Raising a lower bound with T1 and T2 operators, a few at a time: 8 electrons in 6 orbitals of 1,2,4-triazole with its N4–H8 bond stretched to 1.20 Å

1,2,4-triazole (C₂H₃N₃, SMILES c1nc[nH]n1, with its heavy atoms numbered from the left), with its N4–H8 bond stretched from 1.01 to 1.20 Å. Bond lengths in Å: C1–N2, C3–N4 1.35; N2–C3, C1–N5 1.31. We keep 8 electrons in 6 localized RHF/6-31G* orbitals, and freeze the other 28. Filled in the mean field: 1 = sp(N5), 2 = π(C3–N4), 3 = π(N2–C3), 4 = π(C1–N5). Empty: 5 = π*(N2–C3–N4), 6 = π*(N2–C1–N5).

Let a_p and b_p remove an up and a down electron from orbital p, and E_pq = a_p†a_q + b_p†b_q. Then H = Σ h_pq E_pq + ½ Σ (pq|rs) (E_pq E_rs − δ_qr E_ps) is defined by these rounded integrals, with h_pq = h_qp and (pq|rs) = (qp|rs) = (rs|pq). Any others are set to zero. That can drop small repulsion integrals, apart from their mean field, which we add to h. With that and the rounding, this H is only a model of the active space. Energies are in millihartree.
h11 = −3298, h22 = −2821, h33 = −2492, h44 = −2979, h55 = −2210, h66 = −2507, h23 = −40, h24 = −214, h25 = −112, h26 = −41, h34 = −48, h35 = −14, h36 = 75, h45 = 150, h46 = −321, h56 = 177
(11|11) = 763, (11|22) = 304, (11|33) = 215, (11|44) = 479, (11|55) = 246, (11|66) = 425, (22|22) = 555, (22|33) = 282, (22|44) = 310, (22|55) = 389, (22|66) = 300, (33|33) = 492, (33|44) = 283, (33|55) = 421, (33|66) = 339, (44|44) = 484, (44|55) = 284, (44|66) = 452, (55|55) = 468, (55|66) = 302, (66|66) = 479
(12|12) = 3, (14|14) = 40, (15|15) = 5, (16|16) = 35, (23|23) = 16, (24|24) = 18, (25|25) = 78, (26|26) = 29, (34|34) = 20, (35|35) = 98, (36|36) = 51, (45|45) = 31, (46|46) = 121, (56|56) = 39
(11|23) = −14, (11|24) = 55, (11|25) = 25, (11|26) = 37, (11|34) = −6, (11|35) = 3, (11|36) = −42, (11|45) = −76, (11|46) = 150, (11|56) = −67, (22|23) = 12, (22|24) = 21, (22|25) = 99, (22|26) = −63, (22|34) = −18, (22|35) = −45, (22|45) = 16, (22|46) = 34, (22|56) = −48, (33|24) = −20, (33|25) = −52, (33|26) = −3, (33|35) = 64, (33|36) = 65, (33|45) = 26, (33|46) = −41, (33|56) = 63, (44|23) = −13, (44|24) = 29, (44|25) = 9, (44|26) = 40, (44|34) = 18, (44|35) = 5, (44|36) = −48, (44|45) = −57, (44|46) = 55, (44|56) = −34, (55|23) = 25, (55|24) = −13, (55|25) = −25, (55|26) = −30, (55|34) = −28, (55|35) = −19, (55|36) = 48, (55|45) = 43, (55|56) = 18, (66|23) = −24, (66|24) = 12, (66|25) = 6, (66|26) = 40, (66|34) = 33, (66|35) = 40, (66|36) = −37, (66|45) = −47, (66|56) = −3
(12|14) = 8, (12|15) = −3, (12|16) = 8, (13|14) = −5, (13|16) = −5, (14|15) = −13, (14|16) = 36, (15|16) = −12, (23|24) = −5, (23|25) = −14, (23|26) = −6, (23|34) = −13, (23|35) = −32, (23|45) = 14, (23|46) = 5, (23|56) = −5, (24|25) = 18, (24|34) = −4, (24|35) = 5, (24|36) = −3, (24|45) = −15, (24|46) = 36, (24|56) = −15, (25|26) = −25, (25|34) = 7, (25|35) = 3, (25|36) = −14, (25|45) = −14, (25|46) = 11, (25|56) = −29, (26|34) = 11, (26|35) = 7, (26|36) = −17, (26|45) = −16, (26|56) = 3, (34|35) = 20, (34|36) = −16, (34|45) = −11, (34|46) = −29, (34|56) = 7, (35|36) = 31, (35|45) = −22, (35|46) = −12, (35|56) = 38, (36|45) = 16, (36|46) = 7, (36|56) = 26, (45|46) = −24, (45|56) = 11, (46|56) = −41

E₀ is the lowest energy of this finite-basis H for 8 electrons with total spin 0. ⟨H⟩ is linear in the moments γ_pq = ⟨E_pq⟩ and Γ(pq|rs) = ⟨E_pq E_rs⟩ − δ_qr γ_ps, the spin-free one- and two-electron reduced density matrices (RDMs). As H is real, we can take the state to be real, with γ_pq = γ_qp and Γ(pq|rs) = Γ(rs|pq) = Γ(qp|sr). Minimizing ⟨H⟩ over all values of the moments that meet a chosen set of necessary conditions is a semidefinite program, and gives a lower bound (the variational 2-RDM method, or bootstrap).

Our operators are the excitations E_pq, the triplet excitations M_pq = √6 b_p†a_q, the singlet pairs S_pq = b_q a_p + b_p a_q, the triplet pairs T_pq = √6 a_q a_p, the hole pairs S† and T†, and c_p = √2 a_p and c†. The square roots only clear fractions. Averaging a state over all directions of its spin leaves γ and Γ unchanged, so we always do so, for trial states too. Then γ and Γ determine the averages of our operators' products, through ⟨a_p†a_q⟩ = γ_pq/2, ⟨a_p†b_r†b_s a_q⟩ = [2Γ(pq|rs) + Γ(ps|rq)]/6 and ⟨a_p†a_r†a_s a_q⟩ = [Γ(pq|rs) − Γ(ps|rq)]/6, and the same with a and b exchanged.

The N-representability conditions that we impose are:
- Sum rules, two for the number of electrons and one for the total spin: Σ γ_pp = 8, Σ_r Γ(pq|rr) = 7γ_pq and Σ_r Γ(pr|rq) = −2γ_pq.
- The square O†O has ⟨O†O⟩ ≥ 0 for every real combination O of the operators in a chosen basis, so that their moment matrix ⟨A†B⟩ is positive semidefinite. It has a block for each type of operator, and the constant 1 counts as type E. Complete blocks give the P (S, T), Q (S†, T†) and G (E, M) conditions.

For a cubic operator O, the three-body terms cancel in the anticommutator {O†, O} = O†O + OO†, which we take as its square. So ⟨{O†, O}⟩ ≥ 0 is one more condition on the same moments (Erdahl). Cubic operators in the basis get blocks of their own, with entries ⟨{A†, B}⟩. The blocks Ec and Ma hold the products E_pq c_r (spin 1/2) and M_pq a_r (spin 3/2), and if complete they give the T2 condition. Sc and Ta hold S_pq c_r (spin 1/2) and T_pq a_r (spin 3/2), and give T1. Not all are independent, as S_pq c_r + S_qr c_p + S_rp c_q = 0.

This H is small enough to diagonalize, so we do that first. To make a trial state, we take the main kets of the exact lowest state, and optimize and round their amplitudes. This trial state, which we don't normalize, gives an upper bound. In its kets, pq creates the singlet pair a_p†b_q† + a_q†b_p†, and pp creates a_p†b_p†.
ψ = 500|11 22 33 44⟩ − 73|11 22 33 66⟩ − 56|11 22 44 55⟩ − 36|11 33 44 55⟩ + 22|11 22 33 56⟩ − 22|11 22 34 55⟩ − 21|11 22 44 56⟩ − 19|11 22 44 66⟩ − 17|11 22 33 55⟩ − 14|11 22 36 45⟩ + 14|11 33 44 56⟩ + 12|11 22 55 66⟩ − 12|11 33 44 66⟩ − 12|22 33 44 66⟩ − 11|11 23 44 66⟩ − 10|11 24 33 55⟩ + 9|11 25 36 44⟩ − 8|11 25 33 46⟩ + 7|11 22 34 66⟩ − 7|11 22 35 44⟩ − 7|11 24 33 66⟩ − 6|11 22 33 46⟩ + 5|11 44 55 66⟩ + 5|22 33 44 56⟩ + 4|11 26 33 45⟩ + 4|11 33 55 66⟩ + 3|11 22 35 46⟩ + 3|11 22 35 66⟩ + 3|11 24 55 66⟩ − 3|11 25 33 44⟩ + 2|11 22 33 45⟩ − 2|11 22 36 55⟩ + 2|11 22 46 55⟩ + 2|11 23 44 55⟩ + 2|11 23 55 66⟩ − 2|11 26 35 44⟩ + 2|11 36 44 55⟩ + 2|22 44 55 66⟩ − |11 25 33 66⟩ − |11 33 46 55⟩ − |22 33 44 55⟩
Its energy is U ≈ −13642.989, and its correlation energy, counted from its first ket, is 55. The orbitals hold 2.00, 1.98, 1.95, 1.94, 0.06 and 0.07 electrons. By the gap we mean U minus the lower bound, and by a gain or loss a rise or fall of the lower bound. We also use E₀ to judge our progress and decide when to stop.

We start with every linear and quadratic operator in the basis. The bound is then −13647.32.

At each step we look for single operators or small groups that would rule out the current minimizer, and shortlist them, mainly by cheap estimates that use ψ. We try each candidate by solving again, and keep the one that raises the bound most per operator. Those that we show or work through are picked afterwards: the winner, and a sample that favours large gains and violations. Choices are made before rounding, and ties or very near ties are broken arbitrarily. Gains, losses and computed bounds follow from the rounded gaps, so a very small gain or loss shows as zero. Moments, matrix entries, weights and other diagnostics are each rounded from unrounded values, so they can disagree in the last digits, or show as zero when small. Numbers are computed in floating point unless they are called proved. Proved bounds are rounded outwards, and the windows between them come from the printed numbers, as do percentages. By the minimizer we mean the optimal moments, taken near their analytic centre if they aren't unique.

The dual solution is a certificate: it writes ⟨H⟩ as the bound plus nonnegative terms, such as weighted squares. A term's slack is its value in ψ, so the slacks add up to the gap and show where the bound, or ψ, falls short. In a tight certificate, an operator's square can therefore have a large weight only if the operator nearly annihilates ψ. A certificate's split into squares isn't unique, so squares that we quote in different places can come from different splits.

Step 1. The gap is 4.33. We try 19 candidates, and show 5.
Terms with most slack, taking at most one from each block: the square of E33 + 0.91 E55 − 0.71 E46 − 3.11 + … with weight 87 has 0.8; the square of M33 − 0.49 M56 − 0.47 M44 − 0.42 M65 + … with weight 16 has 0.5.
The off-diagonal moments that lower the minimizer's energy most, relative to ψ, are Γ(46|46) = −0.301 (−0.280 in ψ; coefficient 121 in ⟨H⟩, counting every term with this moment), Γ(35|35) = −0.237 (−0.217 in ψ; coefficient 98 in ⟨H⟩) and Γ(25|25) = −0.161 (−0.138 in ψ; coefficient 78 in ⟨H⟩).
Gains from some candidates: M23a5, M32a5, M33a5 and M43a5 → 0.19; M33a4, M54a6, M55a6 and M64a5 → 0.15; M33a5 and M43a5 → 0.01; S25c3, S46c3, S56c3 and S66c3 → 0.08; S46c3, S56c3 and S66c3 → 0.01.
A larger group can help where its members can't. So when progress is slow, we may also add many of a block's operators at once, and repeatedly drop those that the certificate needs least. Of the groups along the way that are small enough for one step (never over 14) and keep over 15% of the gain that the pruning starts with, we take the one that gains most per operator. Blocks that are hardly violated or lack fewer than four operators are left out. A dash means that the operators added gain too little to be worth pruning, or that pruning left no such group. In blocks Ec, Ma and Sc the pruning starts from only 64 of the missing operators.
block | lowest eigenvalue if complete | missing operators | gain from all | group left by pruning | its gain | per operator
Ec | −0.041 | 216 | 4.20 | – | – | –
Ma | −0.037 | 90 | 3.78 | M23a5, M23a6, M24a5, M24a6, M32a5, M33a5, M34a5, M34a6, M42a6, M43a6, M52a3, M52a4, M62a4, M65a6 | 0.93 | 0.066
Sc | −0.056 | 90 | 3.32 | S22c3, S22c4, S33c4, S44c2, S44c3, S55c3, S55c4, S56c2, S56c4, S66c2, S66c3 | 0.71 | 0.065
We keep M23a5, M23a6, M24a5, M24a6, M32a5, M33a5, M34a5, M34a6, M42a6, M43a6, M52a3, M52a4, M62a4 and M65a6.

If a square averages to −v at the minimizer, forcing it up to zero should raise the bound by about kv²/2, where k is its stiffness. A new operator often gains more than that, since it allows other squares too. One extra solve gives the stiffness of every square: 1/k = gᵀ(∇²Φ)⁻¹g, where g is the gradient of that average with respect to the independent moments, and Φ = −μ Σ log det is the interior-point solver's barrier, summed over the blocks and scalar inequalities, at the central path's point with μ = gap/200.

Step 2. The gap is 3.40. We try 32 candidates, and show 6.
Slack in each block or other part of the certificate, leaving out any that rounds to zero: E 1.17, M 0.65, S 0.67, S† 0.44, T† 0.19, Ma 0.28.
The minimizer has Γ(55|66) = 0.043 (0.019 in ψ) and γ35 = −0.0280 (−0.0247 in ψ; coefficient −28 in ⟨H⟩). For A = M33a5, B = M53a5, C = M63a5 and D = M43a6,
⟨{A†, A}⟩ = 3γ33 − 3Γ(33|33) − Γ(33|55) − 2Γ(35|53) = 0.0264
⟨{A†, B}⟩ = 3γ35 − 3Γ(33|35) − 3Γ(35|55) = −0.0059, ⟨{B†, B}⟩ = 3γ55 − Γ(33|55) − 2Γ(35|53) − 3Γ(55|55) = 0.0431
⟨{A†, C}⟩ = 3γ36 − 3Γ(33|36) − Γ(35|56) − 2Γ(36|55) = 0.0150, ⟨{B†, C}⟩ = 3γ56 − 2Γ(33|56) − Γ(35|63) − 3Γ(55|56) = 0.0417, ⟨{C†, C}⟩ = 3γ66 + Γ(33|55) − 2Γ(33|66) − Γ(35|53) − Γ(36|63) − 2Γ(55|66) − Γ(56|65) = 0.0584
⟨{A†, D}⟩ = −2Γ(34|65) − Γ(35|64) = 0.051, ⟨{B†, D}⟩ = −2Γ(45|56) − Γ(46|55) = −0.001, ⟨{C†, D}⟩ = −3Γ(46|56) = 0.000, ⟨{D†, D}⟩ = 3γ44 − 2Γ(33|44) + Γ(33|66) − Γ(34|43) − Γ(36|63) − 2Γ(44|66) − Γ(46|64) = 0.20
So O = A + 0.9B − 0.8C − 0.2D has ⟨{O†, O}⟩ = −0.0080, against 0.028 in ψ.
Adding M53a5 and M63a5 would give the enlarged matrix the lowest eigenvalue −0.013, whose eigenvector's square has stiffness 2500, which suggests a gain of 0.21. They gain 0.39, and separately they gain 0.01 and 0.18.
Other candidates:
add | lowest eigenvector of the enlarged matrix | eigenvalue −v | eigenvector's square in ψ | k | kv²/2 | gain
M22a6 | 0.6 M22a6 − 0.4 M24a6 + 0.3 M32a5 − 0.3 M33a5 + … | −0.0042 | 0.0011 | 5600 | 0.05 | 0.11
M32a6 | 0.7 M34a6 − 0.4 M32a6 + 0.3 M24a6 − 0.3 M34a5 + … | −0.0064 | 0.0032 | 2600 | 0.05 | 0.11
M53a4 | 0.6 M34a6 + 0.5 M33a5 − 0.4 M65a6 + 0.03 M53a4 + … | −0.0030 | 0.0028 | 20000 | 0.09 | 0.11
M63a5 | 0.5 M65a6 + 0.5 M33a5 − 0.4 M23a5 − 0.3 M63a5 + … | −0.0060 | 0.0060 | 4100 | 0.07 | 0.18
M63a5, M63a6 | 0.5 M33a5 + 0.5 M65a6 − 0.4 M63a6 − 0.4 M63a5 + … | −0.014 | 0.0055 | 2400 | 0.24 | 0.43
We keep M63a5 and M63a6. Since M63a5 takes an electron from the nearly empty π*(N2–C3–N4), and its adjoint puts an electron into the nearly full π(N2–C3), both nearly annihilate ψ, and its square averages to only 0.067 there. The new certificate has M63a5 in the square of M33a5 + 0.65 M65a6 − 0.61 M34a6 − 0.44 M63a5 + …, with weight 20, and its cross terms with M63a5 supply 51 of the coefficient 130 of Γ(33|36) in ⟨H⟩.

Step 3. The gap is 2.974. We try 31 candidates, and show 8.
Terms with most slack: the square of E33 + 0.97 E55 + 0.84 E45 − 2.96 + … with weight 50 has 0.6; the square of M33 + 0.83 M36 − 0.79 M44 − 0.72 M55 + … with weight 5.7 has 0.27; the square of S55 + 0.42 S45 + 0.27 S36 + 0.26 S56 + … with weight 30 has 0.22.
The minimizer has Γ(55|66) = 0.042 (0.019 in ψ) and Γ(45|55) = −0.005 (−0.001 in ψ; coefficient 86 in ⟨H⟩). For A = M55a6, B = M54a6, C = M24a5 and D = M34a5,
⟨{A†, A}⟩ = 3γ55 − 3Γ(55|55) − Γ(55|66) − 2Γ(56|65) = 0.0317
⟨{A†, B}⟩ = −3Γ(45|55) + Γ(45|66) − Γ(46|65) = 0.0173, ⟨{B†, B}⟩ = 3γ55 − 2Γ(44|55) + Γ(44|66) − Γ(45|54) − Γ(46|64) − 2Γ(55|66) − Γ(56|65) = 0.0322
⟨{A†, C}⟩ = Γ(24|65) + 2Γ(25|64) = 0.0397, ⟨{B†, C}⟩ = −3Γ(25|65) = −0.0030, ⟨{C†, C}⟩ = 3γ22 − 2Γ(22|44) − 2Γ(22|55) − Γ(24|42) − Γ(25|52) + Γ(44|55) − Γ(45|54) = 0.170
⟨{A†, D}⟩ = Γ(34|65) + 2Γ(35|64) = −0.0503, ⟨{B†, D}⟩ = −3Γ(35|65) = 0.0090, ⟨{C†, D}⟩ = 3γ23 − 2Γ(23|44) − 2Γ(23|55) − Γ(24|43) − Γ(25|53) = 0.008, ⟨{D†, D}⟩ = 3γ33 − 2Γ(33|44) − 2Γ(33|55) − Γ(34|43) − Γ(35|53) + Γ(44|55) − Γ(45|54) = 0.213
So O = A − 0.6B − 0.3C + 0.3D has ⟨{O†, O}⟩ = −0.0028, against 0.022 in ψ.
Adding M54a6 and M55a6 would give eigenvalue −0.015 and stiffness 2700, so we expect 0.30. They gain 0.396, and separately they gain 0.038 and 0.055.
Gains from other candidates: M25a6 → 0.035; M43a5 → 0.052; M53a4 → 0.117; M53a5 → 0.073; M53a6 → 0.102; M54a5 → 0.071; M54a6, M55a6 and M64a5 → 0.566.
We keep M54a6 and M55a6. Since M54a6 takes an electron from the nearly empty π*(N2–C1–N5), and its adjoint puts an electron into the nearly full π(C1–N5), both nearly annihilate ψ, and its square averages to only 0.045 there. The new certificate has M54a6 in the square of M55a6 + 0.91 M33a5 − 0.49 M54a6 − 0.49 M32a5 + …, with weight 26, and its cross terms with M54a6 supply 78 of the coefficient 86 of Γ(45|55) in ⟨H⟩.

Step 4. The gap is 2.578. We try 30 candidates, and show 8.
Off the diagonal, the energy is lowered most by Γ(36|44) = 0.017 (0.000 in ψ; coefficient −96 in ⟨H⟩), Γ(11|36) = 0.015 (−0.001 in ψ; coefficient −84 in ⟨H⟩) and Γ(11|46) = −0.042 (−0.038 in ψ; coefficient 300 in ⟨H⟩).
add | eigenvector | −v | in ψ | k | kv²/2 | gain
M23a4 | 0.6 M23a5 − 0.5 M42a6 + 0.3 M55a6 − 0.2 M23a4 + … | −0.0021 | 0.0033 | 22000 | 0.049 | 0.079
M43a5 | 0.7 M43a5 + 0.4 M63a6 + 0.2 M55a6 + 0.2 M43a6 + … | −0.0058 | 0.0027 | 3400 | 0.057 | 0.102
M44a6 | 0.6 M44a6 − 0.4 M42a6 + 0.3 M55a6 + 0.3 M23a5 + … | −0.0038 | 0.0034 | 7400 | 0.053 | 0.078
M53a4 | 0.5 M34a6 + 0.5 M33a5 − 0.5 M65a6 + 0.03 M53a4 + … | −0.0026 | 0.0015 | 26000 | 0.088 | 0.107
M62a3 | 0.5 M33a5 − 0.5 M32a5 + 0.5 M24a6 + 0.03 M62a3 + … | −0.0018 | 0.0013 | 28000 | 0.045 | 0.079
M62a6 | 0.5 M55a6 − 0.5 M54a6 + 0.5 M34a6 + 0.2 M62a6 + … | −0.0021 | 0.0058 | 15000 | 0.033 | 0.058
M64a5 | 0.6 M54a6 − 0.6 M55a6 + 0.2 M64a5 − 0.2 M34a6 + … | −0.0063 | 0.0078 | 5100 | 0.10 | 0.170
M64a6 | 0.7 M33a5 − 0.4 M65a6 + 0.3 M55a6 − 0.3 M64a6 + … | −0.0016 | 0.0032 | 12000 | 0.015 | 0.032
We keep M64a5, which takes two electrons from π(C1–N5) and π*(N2–C3–N4) and puts one into π*(N2–C1–N5).

Step 5. The gap is 2.408. We try 31 candidates, and show 10.
add | eigenvector | −v | in ψ | k | kv²/2 | gain
M22a3 | 0.5 M55a6 + 0.3 M65a6 − 0.3 M63a6 + 0.3 M22a3 + … | −0.0012 | 0.0027 | 19000 | 0.014 | 0.032
M22a4 | 0.5 M23a5 − 0.4 M54a6 + 0.3 M22a4 − 0.3 M42a6 + … | −0.0028 | 0.0044 | 17000 | 0.067 | 0.117
M22a5 | 0.6 M22a5 + 0.4 M54a6 − 0.3 M65a6 − 0.3 M42a6 + … | −0.0029 | 0.0034 | 21000 | 0.088 | 0.116
M22a6 | 0.6 M22a6 + 0.4 M65a6 − 0.3 M33a5 + 0.3 M42a6 + … | −0.0023 | 0.0014 | 9100 | 0.024 | 0.046
M33a4 | 0.5 M33a4 + 0.4 M54a6 − 0.4 M24a6 + 0.3 M32a5 + … | −0.0039 | 0.0041 | 6200 | 0.047 | 0.089
M42a3 | 0.4 M23a5 − 0.4 M42a6 − 0.4 M33a5 − 0.1 M42a3 + … | −0.0016 | 0.0041 | 29000 | 0.037 | 0.068
M43a5 | 0.7 M43a5 + 0.4 M63a6 − 0.3 M42a6 + 0.2 M54a6 + … | −0.0057 | 0.0029 | 4200 | 0.068 | 0.113
M44a5 | 0.8 M44a5 − 0.4 M54a6 + 0.3 M42a6 − 0.2 M33a5 + … | −0.0054 | 0.0059 | 4100 | 0.060 | 0.109
M44a5, M53a6, M64a6 | 0.7 M44a5 + 0.3 M64a6 + 0.3 M65a6 + 0.3 M42a6 + … | −0.0093 | 0.0062 | 3700 | 0.16 | 0.344
M53a4 | 0.5 M33a5 − 0.5 M65a6 + 0.5 M34a6 + 0.03 M53a4 + … | −0.0027 | 0.0017 | 29000 | 0.11 | 0.116
We keep M22a4, which takes two electrons from π(C3–N4) and π(C1–N5) and puts one into π(C3–N4).

Step 6. The gap is 2.291. We try 30 candidates, and show 10.
Slack by part: E 0.79, M 0.29, S 0.11, S† 0.37, T† 0.08, Ma 0.65.
The minimizer has Γ(25|64) = 0.024 (0.018 in ψ; coefficient 22 in ⟨H⟩) and Γ(44|55) = 0.0987 (0.0954 in ψ). For A = M44a5, B = M42a6, C = M34a5 and D = M62a4,
⟨{A†, A}⟩ = 3γ44 − 3Γ(44|44) − Γ(44|55) − 2Γ(45|54) = 0.01722
⟨{A†, B}⟩ = Γ(24|65) − Γ(25|64) = −0.03435, ⟨{B†, B}⟩ = 3γ44 − 2Γ(22|44) + Γ(22|66) − Γ(24|42) − Γ(26|62) − 2Γ(44|66) − Γ(46|64) = 0.1860
⟨{A†, C}⟩ = 3γ34 − 3Γ(34|44) − 2Γ(34|55) − Γ(35|54) = −0.0453, ⟨{B†, C}⟩ = 0, ⟨{C†, C}⟩ = 3γ33 − 2Γ(33|44) − 2Γ(33|55) − Γ(34|43) − Γ(35|53) + Γ(44|55) − Γ(45|54) = 0.221
⟨{A†, D}⟩ = 2Γ(25|46) + Γ(26|45) = −0.1140, ⟨{B†, D}⟩ = −3Γ(46|46) = 0.860, ⟨{C†, D}⟩ = 2Γ(25|36) + Γ(26|35) = 0.113, ⟨{D†, D}⟩ = 3γ66 + Γ(22|44) − 2Γ(22|66) − Γ(24|42) − Γ(26|62) − 2Γ(44|66) − Γ(46|64) = 5.70
So O = A + 0.4B + 0.22C − 0.04D has ⟨{O†, O}⟩ = −0.0010, against 0.0063 in ψ.
Adding M44a5 would give eigenvalue −0.0046 and stiffness 4100, so we expect 0.043. It gains 0.075.
Other candidates:
add | eigenvector | −v | in ψ | k | kv²/2 | gain
M22a6 | 0.7 M22a6 + 0.4 M34a6 − 0.2 M54a6 − 0.2 M33a5 + … | −0.0029 | 0.0019 | 7900 | 0.033 | 0.052
M25a6 | 0.6 M23a5 − 0.5 M42a6 + 0.3 M63a5 − 0.017 M25a6 + … | −0.0010 | 0.0024 | 34000 | 0.017 | 0.040
M33a4 | 0.5 M33a4 − 0.4 M33a5 + 0.4 M54a6 − 0.4 M24a6 + … | −0.0036 | 0.0036 | 6000 | 0.039 | 0.071
M42a5, M44a5, M64a6 | 0.7 M44a5 − 0.4 M42a5 + 0.3 M42a6 + 0.3 M64a6 + … | −0.010 | 0.0037 | 3400 | 0.17 | 0.320
M43a5 | 0.7 M43a5 + 0.4 M63a6 − 0.3 M42a6 + 0.2 M54a6 + … | −0.0057 | 0.0029 | 3800 | 0.062 | 0.091
M44a5, M54a5 | 0.7 M44a5 − 0.4 M54a5 + 0.3 M42a6 − 0.2 M54a6 + … | −0.0072 | 0.0052 | 4900 | 0.13 | 0.181
M44a6 | 0.6 M44a6 − 0.4 M34a6 + 0.3 M54a6 + 0.3 M33a5 + … | −0.0027 | 0.0048 | 5500 | 0.020 | 0.030
M52a6 | 0.6 M54a6 − 0.3 M22a4 − 0.3 M55a6 − 0.1 M52a6 + … | −0.0025 | 0.0054 | 16000 | 0.050 | 0.083
M53a4 | 0.5 M33a5 + 0.5 M34a6 − 0.5 M65a6 + 0.03 M53a4 + … | −0.0030 | 0.0013 | 32000 | 0.14 | 0.138
We keep M53a4, which takes two electrons from π(N2–C3) and π(C1–N5) and puts one into π*(N2–C3–N4). To see why M33a5 and M53a4 go together, note that M33a5|11 22 34 55⟩ = M53a4|11 22 33 44⟩. These kets have amplitudes −22 and 500 in ψ, so they cancel in M33a5 + 0.044 M53a4. Its square averages to 0.016 in ψ, against 0.028 for M33a5 alone.

Step 7. The gap is 2.153. We try 30 candidates, and show 9.
add | eigenvector | −v | in ψ | k | kv²/2 | gain
M22a5 | 0.6 M22a5 − 0.4 M65a6 + 0.3 M54a6 + 0.3 M33a5 + … | −0.0024 | 0.0022 | 26000 | 0.075 | 0.119
M23a4 | 0.6 M23a5 − 0.5 M42a6 + 0.3 M55a6 − 0.2 M23a4 + … | −0.0019 | 0.0035 | 28000 | 0.051 | 0.091
M25a6 | 0.6 M23a5 − 0.5 M42a6 + 0.3 M23a6 − 0.018 M25a6 + … | −0.0011 | 0.0022 | 31000 | 0.019 | 0.041
M32a6, M33a6, M53a6 | 0.6 M33a6 + 0.5 M24a6 − 0.4 M55a6 − 0.3 M32a6 + … | −0.0093 | 0.0045 | 2600 | 0.11 | 0.264
M44a5 | 0.9 M44a5 − 0.3 M54a6 − 0.3 M33a5 + 0.3 M42a6 + … | −0.0056 | 0.0022 | 3500 | 0.055 | 0.118
M44a5, M53a6, M64a6 | 0.7 M44a5 + 0.3 M64a6 − 0.3 M55a6 + 0.3 M42a6 + … | −0.0089 | 0.0041 | 3600 | 0.14 | 0.300
M52a5 | 0.6 M55a6 − 0.5 M54a6 + 0.3 M34a6 − 0.2 M52a5 + … | −0.0010 | 0.0043 | 37000 | 0.019 | 0.043
M53a6 | 0.7 M55a6 − 0.4 M24a6 − 0.3 M65a6 + 0.2 M53a6 + … | −0.0045 | 0.0045 | 4200 | 0.043 | 0.090
M62a6 | 0.6 M34a6 − 0.5 M54a6 − 0.3 M63a6 + 0.2 M62a6 + … | −0.0013 | 0.0054 | 15000 | 0.013 | 0.026
We keep M22a5, which takes two electrons from π(C3–N4) and π*(N2–C3–N4) and puts one into π(C3–N4). Note that M22a5|11 24 33 55⟩ = M52a4|11 22 33 44⟩. These kets have amplitudes −10 and 500 in ψ, so they cancel in M22a5 + 0.02 M52a4. Its square averages to 0.0051 in ψ, against 0.0074 for M22a5 alone. The new certificate has M22a5 in the square of M22a5 − 0.7 M65a6 + 0.56 M33a5 + 0.24 M54a6 + …, with weight 53.

Step 8. The gap is 2.034. We try 31 candidates, and show 10.
Terms with most slack: the square of E46 − 0.73 E33 + 0.72 E25 + 2.08 + … with weight 73 has 0.38; the square of M54a6 − 0.94 M55a6 − 0.82 M23a5 − 0.81 M34a6 + … with weight 15 has 0.28; the square of M35 + 0.82 M66 + 0.82 M36 + 0.79 M33 + … with weight 14 has 0.15.
add | eigenvector | −v | in ψ | k | kv²/2 | gain
M25a6 | 0.4 M23a5 − 0.3 M22a5 − 0.3 M42a6 − 0.016 M25a6 + … | −0.00081 | 0.0026 | 45000 | 0.015 | 0.038
M32a3 | 0.5 M34a6 − 0.5 M55a6 − 0.3 M65a6 − 0.2 M32a3 + … | −0.0013 | 0.0024 | 17000 | 0.014 | 0.033
M32a4 | 0.6 M54a6 − 0.3 M34a6 + 0.3 M63a6 − 0.1 M32a4 + … | −0.0017 | 0.0042 | 27000 | 0.039 | 0.084
M32a6, M33a6, M53a6 | 0.6 M33a6 − 0.4 M55a6 + 0.4 M24a6 − 0.3 M53a6 + … | −0.0091 | 0.0048 | 2500 | 0.10 | 0.245
M33a6 | 0.5 M24a6 + 0.5 M33a6 − 0.4 M22a5 − 0.2 M23a5 + … | −0.0011 | 0.0019 | 6300 | 0.004 | 0.013
M43a5 | 0.7 M43a5 + 0.4 M63a6 + 0.3 M43a6 + 0.2 M54a6 + … | −0.0055 | 0.0027 | 4300 | 0.065 | 0.095
M52a5 | 0.5 M55a6 − 0.4 M54a6 + 0.3 M33a5 − 0.2 M52a5 + … | −0.00092 | 0.0030 | 48000 | 0.020 | 0.045
M53a6 | 0.8 M55a6 − 0.3 M24a6 + 0.2 M53a6 + 0.2 M63a5 + … | −0.0044 | 0.0040 | 4400 | 0.043 | 0.098
M62a3 | 0.6 M32a5 − 0.5 M24a6 − 0.3 M33a5 − 0.03 M62a3 + … | −0.0010 | 0.0012 | 22000 | 0.011 | 0.024
M64a6 | 0.5 M34a6 + 0.5 M65a6 − 0.4 M63a6 + 0.4 M64a6 + … | −0.0024 | 0.0031 | 9000 | 0.026 | 0.085
We keep M53a6, which takes two electrons from π(N2–C3) and π*(N2–C1–N5) and puts one into π*(N2–C3–N4).

Step 9. The gap is 1.936. We try 28 candidates, and show 9.
add | eigenvector | −v | in ψ | k | kv²/2 | gain
M23a4 | 0.5 M23a5 − 0.4 M54a6 − 0.3 M42a6 − 0.2 M23a4 + … | −0.0015 | 0.0040 | 17000 | 0.019 | 0.053
M32a3 | 0.6 M34a6 − 0.4 M65a6 − 0.3 M23a6 − 0.3 M32a3 + … | −0.0013 | 0.0027 | 14000 | 0.012 | 0.031
M33a4 | 0.5 M33a4 − 0.5 M33a5 + 0.4 M54a6 − 0.3 M55a6 + … | −0.0025 | 0.0030 | 10000 | 0.031 | 0.066
M42a4 | 0.5 M22a5 + 0.4 M54a6 − 0.4 M65a6 + 0.3 M42a4 + … | −0.0023 | 0.0031 | 20000 | 0.053 | 0.090
M42a5 | 0.7 M42a5 + 0.5 M33a5 − 0.3 M23a5 − 0.2 M34a6 + … | −0.0027 | 0.0032 | 4900 | 0.018 | 0.033
M43a5 | 0.8 M43a5 + 0.4 M63a6 + 0.3 M43a6 + 0.2 M65a6 + … | −0.0067 | 0.0020 | 4300 | 0.10 | 0.136
M45a6 | 0.5 M34a6 − 0.5 M54a6 + 0.3 M55a6 − 0.03 M45a6 + … | −0.0015 | 0.0048 | 19000 | 0.021 | 0.046
M52a5 | 0.5 M55a6 − 0.4 M65a6 + 0.3 M34a6 − 0.1 M52a5 + … | −0.00074 | 0.0030 | 67000 | 0.018 | 0.041
M54a5 | 0.5 M65a6 − 0.4 M54a5 + 0.3 M22a4 − 0.3 M54a6 + … | −0.0032 | 0.0043 | 7100 | 0.036 | 0.074
We keep M43a5, which takes two electrons from π(N2–C3) and π*(N2–C3–N4) and puts one into π(C1–N5).

Step 10. The gap is 1.800. We try 29 candidates, and show 8.
add | eigenvector | −v | in ψ | k | kv²/2 | gain
M32a4 | 0.7 M54a6 − 0.3 M24a6 − 0.3 M22a4 − 0.2 M32a4 + … | −0.0026 | 0.0056 | 8800 | 0.030 | 0.073
M32a6, M33a6 | 0.6 M33a6 + 0.4 M24a6 − 0.4 M32a6 + 0.2 M34a6 + … | −0.0062 | 0.0017 | 3900 | 0.075 | 0.137
M33a6 | 0.7 M33a6 + 0.3 M63a6 + 0.3 M43a5 − 0.3 M55a6 + … | −0.0034 | 0.0035 | 5200 | 0.030 | 0.044
M42a4 | 0.4 M22a5 + 0.4 M54a6 − 0.3 M24a6 + 0.3 M42a4 + … | −0.0022 | 0.0034 | 20000 | 0.048 | 0.093
M42a5 | 0.6 M42a5 + 0.5 M22a5 + 0.4 M33a5 − 0.2 M55a6 + … | −0.0026 | 0.0020 | 9400 | 0.032 | 0.075
M44a6 | 0.7 M44a6 + 0.3 M54a6 − 0.3 M34a6 − 0.3 M24a6 + … | −0.0021 | 0.0047 | 7500 | 0.017 | 0.026
M52a5 | 0.6 M55a6 − 0.3 M42a6 + 0.3 M23a5 − 0.2 M52a5 + … | −0.0016 | 0.0035 | 27000 | 0.035 | 0.070
M54a5 | 0.4 M34a6 + 0.4 M33a5 − 0.4 M54a6 − 0.3 M54a5 + … | −0.0019 | 0.0036 | 11000 | 0.020 | 0.036
We keep M42a4, which takes two electrons from π(C3–N4) and π(C1–N5) and puts one into π(C1–N5).

In tables, O combines the new operators, and perhaps some already in the basis, so that its square has a negative average at the minimizer.

Steps 11 to 24, showing only what we keep:
step | gap | add | O | ⟨{O†, O}⟩ | in ψ | gain
11 | 1.707 | M42a5 | (no short one found with round coefficients and a sizeable violation) | – | – | 0.084
12 | 1.623 | M42a3, M52a5 | (no short one found with round coefficients and a sizeable violation) | – | – | 0.173
13 | 1.450 | M22a3 | (no short one found with round coefficients and a sizeable violation) | – | – | 0.082
14 | 1.368 | M43a4, M62a3, M64a6 | (no short one found with round coefficients and a sizeable violation) | – | – | 0.205
15 | 1.163 | M23a4 | (no short one found with round coefficients and a sizeable violation) | – | – | 0.067
16 | 1.096 | M32a3 | (no short one found with round coefficients and a sizeable violation) | – | – | 0.064
17 | 1.032 | M22a6 | (no short one found with round coefficients and a sizeable violation) | – | – | 0.078
18 | 0.954 | M52a6 | (no short one found with round coefficients and a sizeable violation) | – | – | 0.054
19 | 0.900 | M45a6 | (no short one found with round coefficients and a sizeable violation) | – | – | 0.041
20 | 0.859 | M25a6, M33a6, M35a6, M63a4 | (no short one found with round coefficients and a sizeable violation) | – | – | 0.171
21 | 0.688 | M62a5 | (no short one found with round coefficients and a sizeable violation) | – | – | 0.039
22 | 0.649 | M11a5 | (no short one found with round coefficients and a sizeable violation) | – | – | 0.027
23 | 0.622 | M32a6 | (no short one found with round coefficients and a sizeable violation) | – | – | 0.022
24 | 0.600 | M54a5 | (no short one found with round coefficients and a sizeable violation) | – | – | 0.020

With 45 operators added, the bound is −13643.569 and the gap is 0.580. We stop here, after trying two more steps and undoing them, because they gain little per operator. The first one's best candidate, M32a4, would gain only 0.007. Adding many operators at once and pruning them gives no better small group.

To judge what completing one block would gain, we can add up kv²/2 over the negative eigenvectors that it would have at the last minimizer:
block | lowest eigenvalue | Σ kv²/2 | gain
Ec | −0.0022 | 0.61 | 0.449
Ma | −0.0020 | 0.019 | 0.027
Sc | −0.0043 | 0.13 | 0.119
Ta | 0.0003 | 0 | 0.000
Completing every cubic block would leave a gap of 0.128.

To see which of the first 18 choices still matter, we take each out of the final basis in turn:
operators | gain when added | loss if removed now
M23a5, M23a6, M24a5, M24a6, M32a5, M33a5, M34a5, M34a6, M42a6, M43a6, M52a3, M52a4, M62a4, M65a6 | 0.93 | 1.731
M63a5, M63a6 | 0.43 | 0.355
M54a6, M55a6 | 0.396 | 0.200
M64a5 | 0.170 | 0.087
M22a4 | 0.117 | 0.017
M53a4 | 0.138 | 0.094
M22a5 | 0.119 | 0.027
M53a6 | 0.098 | 0.091
M43a5 | 0.136 | 0.145
M42a4 | 0.093 | 0.024
M42a5 | 0.084 | 0.034
M42a3, M52a5 | 0.173 | 0.139
M22a3 | 0.082 | 0.061
M43a4, M62a3, M64a6 | 0.205 | 0.224
M23a4 | 0.067 | 0.096
M32a3 | 0.064 | 0.061
M22a6 | 0.078 | 0.083
M52a6 | 0.054 | 0.054

The sum-of-squares certificate for the conditions that we chose, rounded to rational numbers and verified in exact arithmetic, proves E₀ ≥ −13643.570. These are some of its main squares:
weight | operator | slack
74 | M65a6 − 0.83 M11a5 − 0.37 M33a5 + 0.37 M22a6 + … | 0.02
50 | M33a6 + 0.55 M22a6 + 0.47 M43a4 − 0.41 M33a5 + … | 0.04
41 | M55a6 + 0.46 M22a6 − 0.4 M54a6 − 0.28 M42a6 + … | 0.06
34 | M33a5 − 0.47 M63a5 + 0.38 M11a5 − 0.35 M32a3 + … | 0.03
28 | M43a5 − 0.62 M22a3 − 0.55 M23a5 + 0.51 M22a6 + … | 0.02
22 | M24a6 + 0.73 M22a6 − 0.69 M32a5 − 0.49 M42a6 + … | 0.04

With the trial state, we have proved −13643.570 ≤ E₀ ≤ −13642.988, a window of 0.582, or 1.1% of ψ's correlation energy. Our earlier diagonalization gave E₀ ≈ −13643.086, so the lower bound is off by 0.484 and the upper by 0.098.